Bounds on the width of the lowest band of a planar rotor in the potential −cos φ + 8 cos 3φ

A planar rotor has H = (n − g)² + V in units of its rotational constant, with V = −cos φ + 8 cos 3φ and n = −i d/dφ on functions of period 2π. A flux of g quanta threads its ring. V has local minima of −8.51 at φ ≈ ±1.04; a local minimum of −7.00 at φ = π; a local maximum of 7.00 at φ = 0; local maxima of 8.51 at φ ≈ ±2.11. Bound the width of the lowest band, Δ, which is the ground energy at g = ½ minus that at g = 0.

Bounds, including derived ones, are rounded outwards (lower ones down, upper ones up). The relative width of Δ's interval comes from the printed numbers.

Gauging g away makes ψ periodic at g = 0 and antiperiodic at g = ½. Let E₀ be the lowest periodic level, and E₊ and E₋ the lowest even and odd antiperiodic ones, so that Δ = min(E₊, E₋) − E₀. In z = cos φ, V = 32z³ − 25z. Each of these states has the sign of a known function G, so μₜ = ∫zᵗ Gψ dφ are moments of a positive measure (Handy and Bessis). Write (H − E)Gh = GR, with primes for d/dz. Then ∫GRψ = 0 for h = zᵗ is their recursion, and their Hankel minors are nonnegative.
For E₀, with G = 1 and μ₀ = 1:
  R = (z² − 1)h″ + zh′ + (32z³ − 25z − E)h
  32μₜ₊₃ − 25μₜ₊₁ + [t² − E]μₜ − t(t − 1)μₜ₋₂ = 0
  μ₃ = (E + 25μ₁)/32
  μ₄ = (−μ₁ + Eμ₁ + 25μ₂)/32
  μ₅ = (64 + 25E + 625μ₁ − 128μ₂ + 32Eμ₂)/1024
  μ₂μ₄ − μ₃² = (−E² − 50Eμ₁ − 625μ₁² − 32μ₁μ₂ + 32Eμ₁μ₂ + 800μ₂²)/1024 ≥ 0
For E₊, with G = cos(φ/2) and μ₀ = 1:
  R = (z² − 1)h″ + (2z − 1)h′ + (32z³ − 25z + 0.25 − E)h
  32μₜ₊₃ − 25μₜ₊₁ + [0.25(2t + 1)² − E]μₜ − tμₜ₋₁ − t(t − 1)μₜ₋₂ = 0
  μ₃ = (−1 + 4E + 100μ₁)/128
  μ₄ = (4 − 9μ₁ + 4Eμ₁ + 100μ₂)/128
  μ₅ = (231 + 100E + 2756μ₁ − 800μ₂ + 128Eμ₂)/4096
  μ₂μ₄ − μ₃² = (−1 + 8E − 16E² + 200μ₁ − 800Eμ₁ + 512μ₂ − 10000μ₁² − 1152μ₁μ₂ + 512Eμ₁μ₂ + 12800μ₂²)/16384 ≥ 0
For E₋, with G = sin(φ/2) and μ₀ = 1:
  R = (z² − 1)h″ + (2z + 1)h′ + (32z³ − 25z + 0.25 − E)h
  32μₜ₊₃ − 25μₜ₊₁ + [0.25(2t + 1)² − E]μₜ + tμₜ₋₁ − t(t − 1)μₜ₋₂ = 0
  μ₃ = (−1 + 4E + 100μ₁)/128
  μ₄ = (−4 − 9μ₁ + 4Eμ₁ + 100μ₂)/128
  μ₅ = (231 + 100E + 2244μ₁ − 800μ₂ + 128Eμ₂)/4096
  μ₂μ₄ − μ₃² = (−1 + 8E − 16E² + 200μ₁ − 800Eμ₁ − 512μ₂ − 10000μ₁² − 1152μ₁μ₂ + 512Eμ₁μ₂ + 12800μ₂²)/16384 ≥ 0

An h with R > 0 contradicts this, and so excludes E. For G = 1 and E = −2.9,
  h = −z⁷ − 2z⁶ + 0.5z⁵ + 4.6z⁴ + 3z³ − 1.7z² − 2.85z − 1.016
  h′ = −7z⁶ − 12z⁵ + 2.5z⁴ + 18.4z³ + 9z² − 3.4z − 2.85
  h″ = −42z⁵ − 60z⁴ + 10z³ + 55.2z² + 18z − 3.4
  R = −32z¹⁰ − 64z⁹ + 41z⁸ + 145.3z⁷ + 5.7z⁶ − 113.45z⁵ − 19.26z⁴ + 35.688z³ + 4.32z² − 3.715z + 0.4536
R is positive for −1 < z < 1, with minimum 0.015 at z ≈ 0.723. Here h changes sign at z ≈ −0.727. Kept only where h < 0, so that hR < 0, the test function is a trial state of energy below E, so E₀ < −2.9.
For G = cos(φ/2) and E = −4.3,
  h = z⁵ − 3z³ + z² + 0.5z + 0.65
  h′ = 5z⁴ − 9z² + 2z + 0.5
  h″ = 20z³ − 18z + 2
  R = 32z⁸ − 121z⁶ + 66.55z⁵ + 86z⁴ − 73.85z³ + 7.05z² + 3.025z + 0.4575
R is positive for −1 < z < 1, with minimum 0.071 at z ≈ 0.607. As h > 0 too, the local energy E + R/h exceeds E, and E₊ > −4.3 (Barta).
The table has the best bounds found as more moments are used, each with an exactly checked h. Diagonalization guides the search for E.

moments up to | E₀ | E₊ | E₋ | Δ | seconds
z⁴ | [−8.29, 7.54] | [−8.28, 7.62] | [−7.56, 8.76] | ≤ 16.0 | 0.1
z⁶ | [−5.00, 0.37] | [−4.92, 2.28] | [−4.81, 0.99] | ≤ 5.99 | 0.1
z⁸ | [−4.74, −0.17] | [−3.98, −2.67] | [−4.05, −2.20] | ≤ 2.07 | 0.2
z¹⁰ | [−3.46, −2.96] | [−3.39, −3.00] | [−3.15, −2.93] | ≤ 0.46 | 0.2
z¹² | [−3.247, −3.205] | [−3.233, −3.212] | [−3.061, −2.992] | ≤ 0.035 | 0.2
z¹⁶ | [−3.22772, −3.22700] | [−3.22262, −3.22213] | [−3.03022, −3.02992] | [0.00438, 0.00559] | 0.3
z²⁰ | [−3.2273629, −3.2273570] | [−3.2223910, −3.2223893] | [−3.0300687, −3.0300669] | [0.0049660, 0.0049736] | 0.4
z²⁴ | [−3.227359947, −3.227359940] | [−3.222390103, −3.222390101] | [−3.030067680, −3.030067672] | [0.004969837, 0.004969846] | 0.6

The last interval for Δ has a width of 1.8×10⁻⁶ times its midpoint. At g = ½ the ground state is even about φ = 0 in this gauge, and the first excitation energy lies in [0.192322421, 0.192322431].

The same method gives Δ as the moment of inertia is scaled, with V and the unit of energy kept.

factor | Δ
0.5 | [0.09815, 0.09829]
1 | [0.004969837, 0.004969846]
2 | [0.0000413394, 0.0000413408]
3 | [0.0000009595, 0.0000009634]